Anticommuting sets for a cluster–Ising model on a graph of five sites and six bonds

Each site has a spin ½ with Pauli matrices X, Y, Z, and a string is a product of these. Enclose the lowest eigenvalue E₀ of
  (a) H = −X₁Z₂Z₃ − 2Z₁X₂Z₃Z₄ − 2Z₁Z₂X₃Z₄ − Z₂Z₃X₄Z₅ − Z₄X₅ − Z₁Z₂ − Z₁Z₃ − 2Z₂Z₃ − Z₂Z₄ − Z₃Z₄ − Z₄Z₅
  (b) H = −2X₁Z₂Z₃ − 4Z₁X₂Z₃Z₄ − 4Z₁Z₂X₃Z₄ − 2Z₂Z₃X₄Z₅ − 4Z₄X₅ + 2X₁X₂ + 2X₁X₃ + 2X₂X₃ + 3X₂X₄ + 3X₃X₄ + 3X₄X₅

Bounds are rounded outwards (lower ones down, upper ones up). Percentages come from the rounded numbers as printed.

(a) Giving each term its own lowest eigenvalue, E₀ ≥ −14. These terms anticommute:
  X₁Z₂Z₃ with Z₁Z₂, Z₁Z₃
  Z₁X₂Z₃Z₄ with Z₁Z₂, Z₂Z₃, Z₂Z₄
  Z₁Z₂X₃Z₄ with Z₁Z₃, Z₂Z₃, Z₃Z₄
  Z₂Z₃X₄Z₅ with Z₂Z₄, Z₃Z₄, Z₄Z₅
  Z₄X₅ with Z₄Z₅
A sum Σ aP of mutually anticommuting strings squares to Σ a², so it is at least −√(Σ a²). Splitting the terms into such groups,
  −Z₁Z₃ − X₁Z₂Z₃ ≥ −√(1 + 1) = −√2
  −2Z₂Z₃ − 2Z₁Z₂X₃Z₄ ≥ −√(4 + 4) = −2√2
  −Z₂Z₄ − 2Z₁X₂Z₃Z₄ ≥ −√(1 + 4) = −√5
  −Z₃Z₄ − Z₂Z₃X₄Z₅ ≥ −√(1 + 1) = −√2
  −Z₄X₅ − Z₄Z₅ ≥ −√(1 + 1) = −√2
  −Z₁Z₂ ≥ −1
and E₀ ≥ −1 − 5√2 − √5 ≥ −10.3072.

Putting a = ⟨P⟩ gives Σ⟨P⟩² ≤ 1 on any such set. These inequalities can be added with weights, even where the sets overlap. The weighted sets
  1 × {X₁Z₂Z₃, Z₁Z₂}
  1 × {Z₁Z₂X₃Z₄, Z₁Z₃}
  1 × {Z₁Z₂X₃Z₄, Z₃Z₄}
  2 × {Z₁X₂Z₃Z₄, Z₂Z₃}
  1 × {Z₂Z₃X₄Z₅, Z₂Z₄}
  1 × {Z₄X₅, Z₄Z₅}
add up to ⟨X₁Z₂Z₃⟩² + 2⟨Z₁X₂Z₃Z₄⟩² + 2⟨Z₁Z₂X₃Z₄⟩² + ⟨Z₂Z₃X₄Z₅⟩² + ⟨Z₄X₅⟩² + ⟨Z₁Z₂⟩² + ⟨Z₁Z₃⟩² + 2⟨Z₂Z₃⟩² + ⟨Z₂Z₄⟩² + ⟨Z₃Z₄⟩² + ⟨Z₄Z₅⟩² ≤ 7. By Cauchy–Schwarz, with each squared coupling divided by its coefficient in that sum,
  ⟨H⟩² ≤ 7·(1 + 4/2 + 4/2 + 1 + 1 + 1 + 1 + 4/2 + 1 + 1 + 1) = 98,
so E₀ ≥ −7√2 ≥ −9.8995.

For an upper bound, take these blocks side by side (unnormalized, with Z = 1 on ↑):
  7|↑↑↑⟩ + 2|↑↑↓⟩ + 2|↑↓↑⟩ − |↑↓↓⟩ + 2|↓↑↑⟩ − |↓↑↓⟩ − |↓↓↑⟩ − |↓↓↓⟩ on sites 1, 2 and 3, with ⟨Z₂⟩ = ⟨Z₃⟩ = 51/65, ⟨Z₁Z₂⟩ = ⟨Z₁Z₃⟩ = ⟨Z₂Z₃⟩ = 9/13, ⟨X₁Z₂Z₃⟩ = ⟨Z₁X₂Z₃⟩ = ⟨Z₁Z₂X₃⟩ = 38/65
  2|↑↑⟩ + |↑↓⟩ on sites 4 and 5, with ⟨Z₄⟩ = 1, ⟨X₄Z₅⟩ = 0, ⟨Z₄X₅⟩ = 4/5, ⟨Z₄Z₅⟩ = 3/5
A term's mean is the product of its parts' means in the blocks. This gives ⟨H⟩ = −38/65 − 2·(38/65) − 2·(38/65) − 4/5 − 9/13 − 9/13 − 2·(9/13) − 51/65 − 51/65 − 3/5 = −563/65 ≤ −8.6615.

Hence −9.8995 ≤ E₀ ≤ −8.6615, a gap of 14% of the trial energy's depth below the spectrum's mean (at 0). Numerically (uncertified) E₀ ≈ −9.1095, so the lower bound has 64% of the slack. In the numerical ground state the sets have Σ⟨P⟩² ≈ 0.87, 0.80, 0.83, 0.85, 0.80, 0.98. Equality in the bound would need, among other things, ⟨Z₁X₂Z₃Z₄⟩ ≈ 0.71, ⟨Z₁Z₂X₃Z₄⟩ ≈ 0.71 and ⟨Z₄Z₅⟩ ≈ 0.71, where that state has 0.60, 0.60 and 0.56.

(b) Term by term, E₀ ≥ −31. These terms anticommute:
  X₁Z₂Z₃ with X₁X₂, X₁X₃, X₂X₄, X₃X₄
  Z₁X₂Z₃Z₄ with X₁X₂, X₂X₃, X₂X₄, X₄X₅
  Z₁Z₂X₃Z₄ with X₁X₃, X₂X₃, X₃X₄, X₄X₅
  Z₂Z₃X₄Z₅ with X₁X₂, X₁X₃, X₂X₄, X₃X₄, X₄X₅
  Z₄X₅ with X₂X₄, X₃X₄, X₄X₅
Grouping the terms,
  2X₁X₂ − 2X₁Z₂Z₃ ≥ −√(4 + 4) = −2√2
  2X₁X₃ − 2Z₂Z₃X₄Z₅ ≥ −√(4 + 4) = −2√2
  3X₂X₄ − 4Z₁X₂Z₃Z₄ ≥ −√(9 + 16) = −5
  3X₃X₄ − 4Z₁Z₂X₃Z₄ ≥ −√(9 + 16) = −5
  3X₄X₅ − 4Z₄X₅ ≥ −√(9 + 16) = −5
  2X₂X₃ ≥ −2
and E₀ ≥ −17 − 4√2 ≥ −22.6569.

The weighted sets
  3 × {X₁Z₂Z₃, X₁X₂}
  1 × {Z₁Z₂X₃Z₄, X₁X₃}
  5 × {Z₁Z₂X₃Z₄, X₃X₄}
  3 × {Z₁X₂Z₃Z₄, X₂X₃}
  3 × {Z₁X₂Z₃Z₄, X₄X₅}
  4 × {Z₄X₅, X₂X₄}
  2 × {Z₄X₅, X₄X₅}
  2 × {Z₂Z₃X₄Z₅, X₁X₃}
  1 × {Z₂Z₃X₄Z₅, X₂X₄}
add up to 3⟨X₁Z₂Z₃⟩² + 6⟨Z₁X₂Z₃Z₄⟩² + 6⟨Z₁Z₂X₃Z₄⟩² + 3⟨Z₂Z₃X₄Z₅⟩² + 6⟨Z₄X₅⟩² + 3⟨X₁X₂⟩² + 3⟨X₁X₃⟩² + 3⟨X₂X₃⟩² + 5⟨X₂X₄⟩² + 5⟨X₃X₄⟩² + 5⟨X₄X₅⟩² ≤ 24. By Cauchy–Schwarz,
  ⟨H⟩² ≤ 24·(4/3 + 16/6 + 16/6 + 4/3 + 16/6 + 4/3 + 4/3 + 4/3 + 9/5 + 9/5 + 9/5) = 2408/5,
so E₀ ≥ −21.9454.

For an upper bound, start from the state with X₁Z₂Z₃ = Z₁Z₂X₃Z₄ = Z₁X₂Z₃Z₄ = Z₄X₅ = Z₂Z₃X₄Z₅ = 1. With c = cos θ and s = sin θ, U = exp(iθG/2) has U†PU = cP + i·sPG if P anticommutes with G. Apply U in turn for
  G = Z₂Y₃Z₅, c₁ = 24/25, s₁ = 7/25
  G = X₂Y₄X₅, c₂ = 40/41, s₂ = 9/41
  G = Z₁X₂Z₃Y₄X₅, c₃ = 40/41, s₃ = 9/41
  G = Y₁Z₃Z₄, c₄ = 40/41, s₄ = 9/41
Only products of the fixed strings have nonzero means in the starting state, so ⟨X₁Z₂Z₃⟩ = c₁c₂c₄ = 1536/1681, ⟨Z₁X₂Z₃Z₄⟩ = c₂c₃c₄ = 64000/68921, ⟨Z₁Z₂X₃Z₄⟩ = c₁c₃ = 192/205, ⟨Z₂Z₃X₄Z₅⟩ = c₁c₂c₃c₄ = 61440/68921, ⟨Z₄X₅⟩ = c₁c₂c₃ = 1536/1681, ⟨X₁X₂⟩ = −c₂c₃s₄ = −14400/68921, ⟨X₁X₃⟩ = ⟨X₂X₃⟩ = 0, ⟨X₂X₄⟩ = −c₁s₂c₃c₄ = −13824/68921, ⟨X₃X₄⟩ = −s₁c₂ = −56/205, ⟨X₄X₅⟩ = −c₂s₃c₄ = −14400/68921. This gives ⟨H⟩ = −2·(1536/1681) − 4·(64000/68921) − 4·(192/205) − 2·(61440/68921) − 4·(1536/1681) + 2·(−14400/68921) + 3·(−13824/68921) + 3·(−56/205) + 3·(−14400/68921) ≤ −17.1920.

Hence −21.9454 ≤ E₀ ≤ −17.1920, a gap of 28% of the trial energy's depth below the spectrum's mean (at 0). Numerically E₀ ≈ −17.7184, so the lower bound has 89% of the slack. In the ground state the sets have Σ⟨P⟩² ≈ 0.82, 0.89, 0.88, 0.80, 0.88, 0.85, 0.84, 0.78, 0.77. Equality in the bound would need, among other things, ⟨X₂X₃⟩ ≈ −0.73, ⟨X₄X₅⟩ ≈ −0.66 and ⟨X₂X₄⟩ ≈ −0.66, where that state has 0.03, −0.28 and −0.29.